Ising model on the hcp lattice, with J₁, J₁′, J₄, Y and h

The infinite hcp lattice consists of the integer points (x, y, z) with x − y ≡ 0 mod 3 for even z and x − y ≡ 1 mod 3 for odd z, with metric R² = x² + xy + y² + 2z². Each site has a spin σ = ±1, and H = Σ J σᵢσⱼ + Σ Y σᵢσⱼσₖσₗ − Σ h σᵢ, counting each pair once, with couplings labelled by symmetry class. Y acts on every image of the regular tetrahedron (2,−1,0), (0,0,0), (1,1,0), (1,0,1) (2 per site).

class | R² | example | pairs per site
1 | 3 | (0,0,0) to (1,1,0), Δz = 0 | 3
1′ | 3 | (0,0,0) to (1,0,1), Δz = ±1 | 3
4 | 9 | (0,0,0) to (2,1,1), Δz = ±1 | 6

Bound the ground-state energy per site, E₀, for (J₁, J₁′, J₄, Y, h) = (5, −1, 2, 3, 1), (3, 1, −1, 1, 11), (8, −1, −3, −2, 14), (12, 9, −5, 5, 1) and (6, −5, 1, −2, 9).

With spatial averages M = ⟨σ⟩, C = ⟨σᵢσⱼ⟩ and U = ⟨σᵢσⱼσₖσₗ⟩, the energy per site is E = 3J₁C₁ + 3J₁′C₁′ + 6J₄C₄ + 2YU − hM. An inequality that holds in every state of a small cluster can be averaged over all the cluster's symmetry images. That makes it a linear constraint on these moments in any configuration, periodic or not. Below, a, b, c, … are the values on a cluster's sites, in order, and brackets give the classes of their pairs. Each step adds a constraint that the last optimum violates, and minimizes E again. The steps were picked from a wider search, with the final certificate known.

For (5, −1, 2, 3, 1), E = −M + 15C₁ − 3C₁′ + 12C₄ + 6U. Term by term, E ≥ −37 at the moments (M, C₁, C₁′, C₄, U) = (1, −1, 1, −1, −1).
On the pair a (0,0,0), b (2,1,1) [in class 4], L₁ = ⟨(1−a)(1−b)⟩ = 1 − 2M + C₄ ≥ 0. It was −2 at the last optimum; now linear programming gives E ≥ −36 at (0, −1, 1, −1, −1).
On the triangle a (0,0,0), b (−1,2,0), c (2,1,1) [ab in class 1; ac, bc in 4], ⟨(a+b+c)²⟩ = 3 + 2C₁ + 4C₄ ≥ 1, as the sum is odd, so L₂ = 1 + C₁ + 2C₄ ≥ 0. It was −2; now E ≥ −49/2 at (1/2, −1, 1, 0, −1).
On (0,0,0), (1,1,0), (−1,2,0) [all pairs in class 1], (a+b+c)² ≥ 1 gives L₃ = 1 + 3C₁ ≥ 0. It was −2; now E ≥ −55/3 at (1/3, −1/3, 1, −1/3, −1).
On (0,0,0), (1,1,0), (1,0,1) [ab in 1; ac, bc in 1′], (a+b−c)² ≥ 1 gives L₄ = 1 + C₁ − 2C₁′ ≥ 0. It was −4/3; now E ≥ −49/3 at (1/3, −1/3, 1/3, −1/3, −1).
On the regular tetrahedron a (2,−1,0), b (0,0,0), c (1,1,0), d (1,0,1) [ab, ac, bc in 1; ad, bd, cd in 1′], ⟨(a+b+c−d−1)²⟩ = 5 − 4M + 6C₁ − 6C₁′ ≥ 1, so L₅ = 2 − 2M + 3C₁ − 3C₁′ ≥ 0. It was −2/3; now E ≥ −16 at (0, −1/3, 1/3, −1/3, −1).
The certificate is E + 16 = 6L₂ + (9/4)L₃ + (3/4)L₄ + (1/2)L₅ + 6(1 + U), in which no term is negative. From above, a search of periodic cells suggests σ = −1 only where y ≡ 0, 1 mod 4 (8-site cell). Per cell 16 of 24, 8 of 24 and 32 of 48 pairs are antiparallel, which matches the optimum, so E₀ = −16.
Relative to the ordering energy (a uniformly random configuration’s energy minus this one’s), 16, the gap went 131%, 125%, 53%, 15%, 2.1%, 0, and dropping one constraint reopens it to 50% (L₂), 28% (L₃), 6.3% (L₄) or 2.1% (L₅). For general couplings the multipliers are 3J₄ on L₂, (4J₁ + 2J₁′ − 4J₄ − h)/4 on L₃, (−6J₁′ − 3h)/4 on L₄, h/2 on L₅ and 2Y on (1 + U). Varying Y alone, the proof holds for Y ≥ 0.

For (3, 1, −1, 1, 11), E = −11M + 9C₁ + 3C₁′ − 6C₄ + 2U. With L₁ to L₅, E ≥ −25 at (1, −1/3, −1, 1, −1).
On (0,0,0), (1,1,0) [in class 1], L₆ = ⟨(1−a)(1−b)⟩ = 1 − 2M + C₁ ≥ 0. It was −4/3; now E ≥ −53/3 at (1/3, −1/3, −1, 1, −1).
On the sites of L₂, (a+b−c)² ≥ 1 gives L₇ = 1 + C₁ − 2C₄ ≥ 0. It was −4/3; now E ≥ −41/3 at (1/3, −1/3, −1, 1/3, −1).
On (0,0,0), (1,0,1) [in class 1′], L₈ = ⟨(1−a)(1−b)⟩ = 1 − 2M + C₁′ ≥ 0. It was −2/3; now E ≥ −35/3 at (1/3, −1/3, −1/3, 1/3, −1).
On the sites of L₅, ⟨(a+b+c+d−1)²⟩ = 5 − 8M + 6C₁ + 6C₁′ ≥ 1, so L₉ = 2 − 4M + 3C₁ + 3C₁′ ≥ 0. It was −4/3; now E ≥ −21/2 at (1/2, 0, 0, 1/2, −1).
On a (0,0,0), b (1,1,0), c (−1,2,0), d (0,3,0), e (1,0,1), f (−1,1,1), g (2,1,1), k (0,2,1), add these lines, whose means follow the arrows:
  d + g − 2(b + k) − 3(c + e) − 6(a + f) → −20M
  4(ac + ef) + ab + bd + cd + eg + fk + gk → 14C₁
  4af + ae + cf − (be + ck) − 2(bg + dk) → 0, in class 1′
  −3(ag + cg + de + df) → −12C₄
  ak + bf + ce − 3dg → 0, in a further class 2, with R² = 6
  2(bcdk + begk) → 4U
Over 2⁸ states the least sum is −18, so L₁₀ = 9 − 10M + 7C₁ − 6C₄ + 2U ≥ 0. It was −1; now E ≥ −148/15 at (4/15, −1/3, 1/45, 1/3, −1).
On the regular tetrahedron a (2,−1,0), b (0,0,0), c (1,1,0), d (1,0,1) [ab, ac, bc in 1; ad, bd, cd in 1′; abcd in U], ⟨(1−a)(1−b)(1−c)(1−d) + (1+a)(1+b)(1+c)(1+d)⟩ = 2 + 6C₁ + 6C₁′ + 2U, so L₁₁ = 1 + 3C₁ + 3C₁′ + U ≥ 0. It was −14/15; now E ≥ −300/31 at (14/31, 1/31, −3/31, 16/31, −25/31).
On the sites of L₁₀, add:
  −2(b + k) − 4(c + e + f) − 8a → −24M
  4(ac + ef) + 3cd + 2(ab + eg) + bc + bd → 17C₁
  4af + 2ae + bk + ck + dk → 9C₁′
  −2(ag + cg) − 4(de + df) → −12C₄
  2ak − 2dg → 0, in class 2
  bcdk → U
Over 2⁸ states the least sum is −17, so L₁₂ = 17 − 24M + 17C₁ + 9C₁′ − 12C₄ + U ≥ 0. It was −36/31; now E ≥ −19/2 at (1/2, 0, 0, 1/3, −1).
The certificate is E + 19/2 = (1/14)L₆ + (3/28)L₈ + (19/28)L₁₀ + (27/56)L₁₁ + (9/56)L₁₂. Take σ = −1 only where y + 2z ≡ 0 mod 4 (8-site cell). Per cell 12 of 24, 12 of 24 and 16 of 48 pairs are antiparallel, which matches the optimum, so E₀ = −19/2.
Relative to the ordering energy, 19/2, the gap went 163%, 86%, 44%, 23%, 11%, 3.9%, 1.9%, 0, and dropping one constraint reopens it to 5.3% (L₁₀), 3.9% (L₁₁) or 1.9% (L₁₂). Dropping just L₆ or L₈ costs nothing. As C₁′ = −(3/7)L₆ + (5/14)L₈ − (1/14)L₁₀ + (3/28)L₁₁ + (1/28)L₁₂, any configuration within ε of E₀ has −6ε ≤ C₁′ ≤ (10/3)ε.

For (8, −1, −3, −2, 14), E = −14M + 24C₁ − 3C₁′ − 18C₄ − 4U. With L₁ to L₁₂, E ≥ −23 at (1/3, −1/3, 1/9, 1/3, 1).
On the sites of L₁₁, ⟨(1−a)(1−b)(1−c)(1+d) + (1+a)(1+b)(1+c)(1−d)⟩ = 2 + 6C₁ − 6C₁′ − 2U, so L₁₃ = 1 + 3C₁ − 3C₁′ − U ≥ 0. It was −4/3; now E ≥ −20 at (1/2, 0, 0, 1/2, 1).
On the regular tetrahedron a (2,−1,0), b (0,0,0), c (1,1,0), d (1,0,1), add:
  −2(a + b + c + d) → −8M
  ab + ac + bc → 3C₁
  ad + bd + cd → 3C₁′
  −abcd → −U
Over 2⁴ states the least sum is −3, so L₁₄ = 3 − 8M + 3C₁ + 3C₁′ − U ≥ 0. It was −2; now E ≥ −53/3 at (1/3, −1/3, 1/9, 1/3, −1/3).
On a (2,−1,0), b (0,0,0), c (1,1,0), d (−1,2,0), e (0,3,0), f (1,0,1), g (−1,1,1), k (2,1,1), l (0,2,1), add:
  −4(b + c + d + f + g + l) → −24M
  4(bd + fg + gl) + 3(bc + cd + fl) + ab + ac + ce + de + fk + kl → 27C₁
  2(bg + dg) + bf + dl − (af + ck + el) → 3C₁′
  −2(ag + al + bk + dk + ef + eg) → −12C₄
  −(abcf + cdel + cfkl) → −3U
Over 2⁹ states the least sum is −17, so L₁₅ = 17 − 24M + 27C₁ + 3C₁′ − 12C₄ − 3U ≥ 0. It was −8/3; now E ≥ −17 at (1/2, 0, 1/3, 1/2, 0).
The certificate is E + 17 = (15/2)L₇ + (9/4)L₁₃ + L₁₄ + (1/4)L₁₅. Take σ = −1 only where y + 2z ≡ 0, 1 mod 4 (8-site cell). Per cell 16 of 24, 16 of 24 and 16 of 48 pairs are antiparallel, and the moments are (0, −1/3, −1/3, 1/3, 1), so E₀ = −17.
Relative to the ordering energy, 17, the gap went 35%, 18%, 3.9%, 0, and dropping one constraint reopens it to 43% (L₇), 17% (L₁₃), 7.8% (L₁₄) or 3.9% (L₁₅). The simpler choice of σ = +1 everywhere has moments (1, 1, 1, 1, 1), so the certificate's nonzero term is L₁₅ = 8, and it lies (1/4)·8 = 2 above the lower bound.

For (12, 9, −5, 5, 1), E = −M + 36C₁ + 27C₁′ − 30C₄ + 10U. With L₁ to L₁₅, E ≥ −31 at (0, 1, −1, 1, −1).
On (0,0,0), (1,1,0), (0,−1,1) [ab in 1; ac in 1′; bc in 4], (a−b+c)² ≥ 1 gives L₁₆ = 1 − C₁ + C₁′ − C₄ ≥ 0. It was −2; now E ≥ −133/5 at (2/5, 1/5, −1/5, 3/5, −1).
On a (2,−1,0), b (0,0,0), c (−2,1,0), d (1,1,0), e (−1,2,0), f (0,3,0), g (1,0,1), k (−1,1,1), l (0,2,1), add:
  bd + be + de → 3C₁
  ag + ck + fl → 3C₁′
  −(ak + al + cg + cl + fg + fk) → −6C₄
  abdg + bcek + defl → 3U
Over 2⁹ states the least sum is −5, so L₁₇ = 5 + 3C₁ + 3C₁′ − 6C₄ + 3U ≥ 0. It was −8/5; now E ≥ −76/3 at (1/3, 1/9, −1/3, 5/9, −1/3).
The certificate is E + 76/3 = 12L₇ + (1/2)L₈ + (61/8)L₁₁ + (5/4)L₁₆ + (19/24)L₁₇. Take σ = −1 only where x − y ≡ 0, 4 mod 9 (6-site cell). Per cell 8 of 18, 12 of 18 and 8 of 36 pairs are antiparallel, which matches the optimum, so E₀ = −76/3.
Relative to the ordering energy, 76/3, the gap went 22%, 5.0%, 0, and dropping one constraint reopens it to 61% (L₇), 78% (L₁₁), 6.6% (L₁₆) or 5.0% (L₁₇). Dropping just L₈ costs nothing. For general couplings the multipliers are J₁ − 2J₄ − 2Y on L₇, h/2 on L₈, (4J₁ + 6J₁′ + 4J₄ − 4Y − h)/8 on L₁₁, (6J₁′ − 4J₁ − 4J₄ − 4Y − h)/4 on L₁₆ and (20Y + h − 4J₁ − 6J₁′ − 4J₄)/24 on L₁₇. Varying h alone, the proof holds for 0 ≤ h ≤ 6.

For (6, −5, 1, −2, 9), E = −9M + 18C₁ − 15C₁′ + 6C₄ − 4U. With L₁ to L₁₇, E ≥ −34/3 at (1/3, −1/3, 1/9, −1/3, −1/3).
On a (2,−1,0), b (0,0,0), c (−2,1,0), d (1,1,0), e (−1,2,0), f (0,3,0), g (0,−1,1), k (1,0,1), l (−1,1,1), m (2,1,1), o (0,2,1), p (−2,3,1), add:
  −6(a + c + f + g + m + p) − 8(b + d + e + k + l + o) → −84M
  10(bd + be + de + kl + ko + lo) + ab + ad + bc + ce + df + ef + gk + gl + km + lp + mo + op → 72C₁
  ak + bg + cl + dm + ep + fo − 8(bk + bl + dk + do + el + eo) → −42C₁′
  4(al + ao + bm + bp + ck + co + dg + dp + eg + em + fk + fl) → 48C₄
  2(ag + am + cg + cp + fm + fp) − 4(bo + dl + ek) → 0, in class 2
  −(abdk + bcel + bgkl + defo + dkmo + elop) → −6U
Over 2¹² states the least sum is −60, so L₁₈ = 10 − 14M + 12C₁ − 7C₁′ + 8C₄ − U ≥ 0. It was −16/9; now E ≥ −136/13 at (3/13, 1/13, 7/13, −7/13, −5/13).
On a cluster of 15 sites, optimized weights (not listed), checked on all 2¹⁵ states, give L₁₉ = 86 − 128M + 79C₁ − 37C₁′ + 86C₄ + 2U ≥ 0. It was −58/13; now E ≥ −458/45 at (29/135, −1/3, 77/405, −113/405, −77/135).
On a (2,−1,0), b (0,0,0), c (3,0,0), d (1,1,0), e (−1,2,0), f (2,2,0), g (0,3,0), k (3,−1,1), l (1,0,1), m (−1,1,1), o (2,1,1), p (0,2,1), r (1,3,1), add:
  −4(d + k + l + m + o + p + r) − 6(a + b + c + e + f + g) → −64M
  4(ac + be + fg) + 3(ab + cf + eg) + 2(kl + ko + lm + mp + or + pr) + ad + bd + cd + de + df + dg → 39C₁
  dl + do + dp − (al + bl + co + ep + fo + gp) → −3C₁′
  4(ap + bo + cp + eo + fl + gl) + 2(am + bk + cr + er + fk + gm) → 36C₄
  abdl + cdfo + degp → 3U
Over 2¹³ states the least sum is −37, so L₂₀ = 37 − 64M + 39C₁ − 3C₁′ + 36C₄ + 3U ≥ 0. It was −56/27; now E ≥ −356/35 at (11/35, −1/7, 11/35, −9/35, −13/35).
The certificate is E + 356/35 = (3/490)L₅ + (4049/980)L₁₃ + (3/245)L₁₈ + (33/490)L₁₉ + (3/980)L₂₀. Take σ = −1 only at (−1,−4,0), (−3,−3,0), (6,−3,0), (1,−2,0), (2,−1,0), (0,0,0), (4,1,0), (7,1,0), (−4,2,0), (3,3,0), (−2,4,0), (−1,5,0), (5,5,0), (3,6,0), (7,7,0), (6,−4,1), (−2,−3,1), (7,−3,1), (2,−2,1), (0,−1,1), (1,0,1), (−4,1,1), (5,1,1), (3,2,1), (7,3,1), (−1,4,1), (−3,5,1), (3,5,1), (4,6,1), (−1,7,1), with periods (0,0,2), (12,0,0), (0,12,0) (96-site cell). Per cell 144 of 288, 84 of 288 and 360 of 576 pairs are antiparallel, and the moments are (3/8, 0, 5/12, −1/4, −1/4), so −356/35 ≤ E₀ ≤ −81/8. The gap, (3/245)·(1/12) + (33/490)·(7/12) + (3/980)·2 = 13/280, comes from L₁₈ = 1/12, L₁₉ = 7/12 and L₂₀ = 2. The search did not close it.
Relative to the ordering energy, 81/8, the gap went 12%, 3.3%, 0.52%, 0.46%, and dropping one constraint widens it to 0.48% (L₅), 68% (L₁₃), 0.47% (L₁₈), 3.3% (L₁₉) or 0.52% (L₂₀). The simpler choice of σ = −1 only at (2,−1,0), (0,0,0), (4,1,0), (0,−1,1), (1,0,1), (5,1,1), with periods (0,0,2), (3,3,0), (−3,6,0) (18-site cell) has moments (1/3, 1/9, 5/9, −1/3, −1/3), so the certificate's nonzero terms are L₁₈ = 4/9, L₁₉ = 20/9 and L₂₀ = 16/3, and it lies (3/245)·(4/9) + (33/490)·(20/9) + (3/980)·(16/3) = 6/35 above the lower bound.

The searches whose results were kept took 5 s.